How many bosons? The ground state of the Bose–Hubbard model on a tetrahedron

The bonds ⟨ij⟩ are 1–2, 1–3, 1–4, 2–3, 2–4, 3–4. Any number N of bosons have H = −Σ t(bᵢ†bⱼ + bⱼ†bᵢ) + Σ U nᵢ(nᵢ − 1)/2 − μN. Enclose the lowest eigenvalue E₀ for
  (a) t = 1; U = 4; μ = −2
  (b) t = 2; U = 16; μ = 0

Bounds are rounded outwards (lower ones down, upper ones up). Percentages come from the rounded numbers as printed.

(a) For positive ψ and no positive off-diagonal element, the least ratio Hψ/ψ is a lower bound (Barta). For one boson, the hopping maps (1, 1, 1, 1) to (−3, −3, −3, −3), so it gives each boson at least −3. The energy is thus at least −N plus 4 times the number of pairs that share a site when the bosons are spread evenly. For N = 0, 1, 2, … that is 0, −1, −2, −3, −4, −1, 2, 5, and this convex bound rises from there. Within each sector below, H is written without −μN, and E(N) is its lowest level.

Take N = 4. Use the symmetric wavefunction ψ of the N positions, labelled by the sites' occupations. A hop from a site with n bosons then carries a factor n. No off-diagonal element is positive, so by Perron–Frobenius some ground state is nonnegative and has every symmetry. Up to the site permutations (1 2 3 4) and (1 2), the amplitudes (with their weights) are ψ₁ on 4000 (4), ψ₂ on 3100 (48), ψ₃ on 2200 (36), ψ₄ on 2110 (144), ψ₅ on 1111 (24). The weight w counts the configurations that share an amplitude, times N!/Π nᵢ!. H is symmetric for the squared norm Σ wψ², and ⟨H⟩ = Σ wψ(Hψ)/Σ wψ². On the amplitudes, H acts as
  (Hψ)₁ = 24ψ₁ − 12ψ₂
  (Hψ)₂ = −ψ₁ + 10ψ₂ − 3ψ₃ − 6ψ₄
  (Hψ)₃ = −4ψ₂ + 8ψ₃ − 8ψ₄
  (Hψ)₄ = −2ψ₂ − 2ψ₃ − 2ψ₄ − 2ψ₅
  (Hψ)₅ = −12ψ₄
ψ = (5, 11, 15, 23, 37) gives Hψ = (−12, −78, −108, −172, −276), with ratios of about −2.4, −7.09, −7.2, −7.48, −7.46. The least gives E(4) ≥ −172/23 ≥ −7.4783, and ⟨H⟩ = (−240 − 41184 − 58320 − 569664 − 245088)/(100 + 5808 + 8100 + 76176 + 32856) ≤ −7.4325. With μ that is [0.5217, 0.5675].

Take N = 3. The amplitudes (with their weights) are ψ₁ on 3000 (4), ψ₂ on 2100 (36), ψ₃ on 1110 (24). Now
  (Hψ)₁ = 12ψ₁ − 9ψ₂
  (Hψ)₂ = −ψ₁ − 4ψ₃
  (Hψ)₃ = −6ψ₂ − 3ψ₃
ψ = (7, 14, 22) gives Hψ = (−42, −95, −150), with ratios of about −6, −6.79, −6.82. The least gives E(3) ≥ −75/11 ≥ −6.8182, and ⟨H⟩ = (−1176 − 47880 − 79200)/(196 + 7056 + 11616) ≤ −6.7975. With μ that is [−0.8182, −0.7975].

Take N = 2. The amplitudes (with their weights) are ψ₁ on 2000 (4), ψ₂ on 1100 (12). Now
  (Hψ)₁ = 4ψ₁ − 6ψ₂
  (Hψ)₂ = −2ψ₁ − 4ψ₂
ψ = (11, 17) gives Hψ = (−58, −90), with ratios of about −5.27, −5.29. The least gives E(2) ≥ −90/17 ≥ −5.2942, and ⟨H⟩ = (−2552 − 18360)/(484 + 3468) = −1307/247 ≤ −5.2914. With μ that is [−1.2942, −1.2914].

Every untreated N is above −1.2914 by the first list. Comparing the intervals, the ground state has N = 2.

Hence −1.2942 ≤ E₀ ≤ −1.2914, a gap of 0.22% of the trial energy's depth below the vacuum (at 0). Numerically (uncertified) E₀ ≈ −1.29150, so the lower bound has 96% of the slack.

(b) For one boson, the hopping maps (1, 1, 1, 1) to (−6, −6, −6, −6), so it gives each boson at least −6. The energy is thus at least −6N plus 16 times the number of pairs that share a site when the bosons are spread evenly. For N = 0, 1, 2, … that is 0, −6, −12, −18, −24, −14, −4, 6, and this convex bound rises from there.

Take N = 4. Up to the site permutations (1 2 3 4) and (1 2), the amplitudes (with their weights) are ψ₁ on 4000 (4), ψ₂ on 3100 (48), ψ₃ on 2200 (36), ψ₄ on 2110 (144), ψ₅ on 1111 (24). Now
  (Hψ)₁ = 96ψ₁ − 24ψ₂
  (Hψ)₂ = −2ψ₁ + 44ψ₂ − 6ψ₃ − 12ψ₄
  (Hψ)₃ = −8ψ₂ + 32ψ₃ − 16ψ₄
  (Hψ)₄ = −4ψ₂ − 4ψ₃ + 4ψ₄ − 4ψ₅
  (Hψ)₅ = −24ψ₄
ψ = (1, 4, 7, 14, 36) gives Hψ = (0, −36, −32, −132, −336), with ratios of about 0, −9, −4.57, −9.43, −9.33. The least gives E(4) ≥ −66/7 ≥ −9.4286, and ⟨H⟩ = (−6912 − 8064 − 266112 − 290304)/(4 + 768 + 1764 + 28224 + 31104) ≤ −9.2362. With μ that is [−9.4286, −9.2362].

Take N = 3. The amplitudes (with their weights) are ψ₁ on 3000 (4), ψ₂ on 2100 (36), ψ₃ on 1110 (24). Now
  (Hψ)₁ = 48ψ₁ − 18ψ₂
  (Hψ)₂ = −2ψ₁ + 8ψ₂ − 8ψ₃
  (Hψ)₃ = −12ψ₂ − 6ψ₃
ψ = (5, 16, 37) gives Hψ = (−48, −178, −414), with ratios of about −9.6, −11.125, −11.19. The least gives E(3) ≥ −414/37 ≥ −11.1892, and ⟨H⟩ = (−960 − 102528 − 367632)/(100 + 9216 + 32856) = −9060/811 ≤ −11.1713. With μ that is [−11.1892, −11.1713].

Take N = 5. The amplitudes (with their weights) are ψ₁ on 5000 (4), ψ₂ on 4100 (60), ψ₃ on 3200 (120), ψ₄ on 3110 (240), ψ₅ on 2210 (360), ψ₆ on 2111 (240). Now
  (Hψ)₁ = 160ψ₁ − 30ψ₂
  (Hψ)₂ = −2ψ₁ + 92ψ₂ − 8ψ₃ − 16ψ₄
  (Hψ)₃ = −4ψ₂ + 58ψ₃ − 8ψ₄ − 12ψ₅
  (Hψ)₄ = −4ψ₂ − 4ψ₃ + 44ψ₄ − 12ψ₅ − 6ψ₆
  (Hψ)₅ = −4ψ₃ − 8ψ₄ + 22ψ₅ − 8ψ₆
  (Hψ)₆ = −6ψ₄ − 12ψ₅ + 4ψ₆
ψ = (1, 2, 3, 6, 10, 23) gives Hψ = (100, 62, −2, −14, −24, −64), with ratios of about 100, 31, −0.67, −2.33, −2.4, −2.78. The least gives E(5) ≥ −64/23 ≥ −2.7827, and ⟨H⟩ = (400 + 7440 − 720 − 20160 − 86400 − 353280)/(4 + 240 + 1080 + 8640 + 36000 + 126960) ≤ −2.6180. With μ that is [−2.7827, −2.6180].

Take N = 2. The amplitudes (with their weights) are ψ₁ on 2000 (4), ψ₂ on 1100 (12). Now
  (Hψ)₁ = 16ψ₁ − 12ψ₂
  (Hψ)₂ = −4ψ₁ − 8ψ₂
ψ = (13, 28) gives Hψ = (−128, −276), with ratios of about −9.85, −9.86. The least gives E(2) ≥ −69/7 ≥ −9.8572, and ⟨H⟩ = (−6656 − 92736)/(676 + 9408) ≤ −9.8564. With μ that is [−9.8572, −9.8564].

Every untreated N is above −11.1713 by the first list. Comparing the intervals, the ground state has N = 3.

Hence −11.1892 ≤ E₀ ≤ −11.1713, a gap of 0.16% of the trial energy's depth below the vacuum (at 0). Numerically E₀ ≈ −11.1715, so the lower bound has 99% of the slack.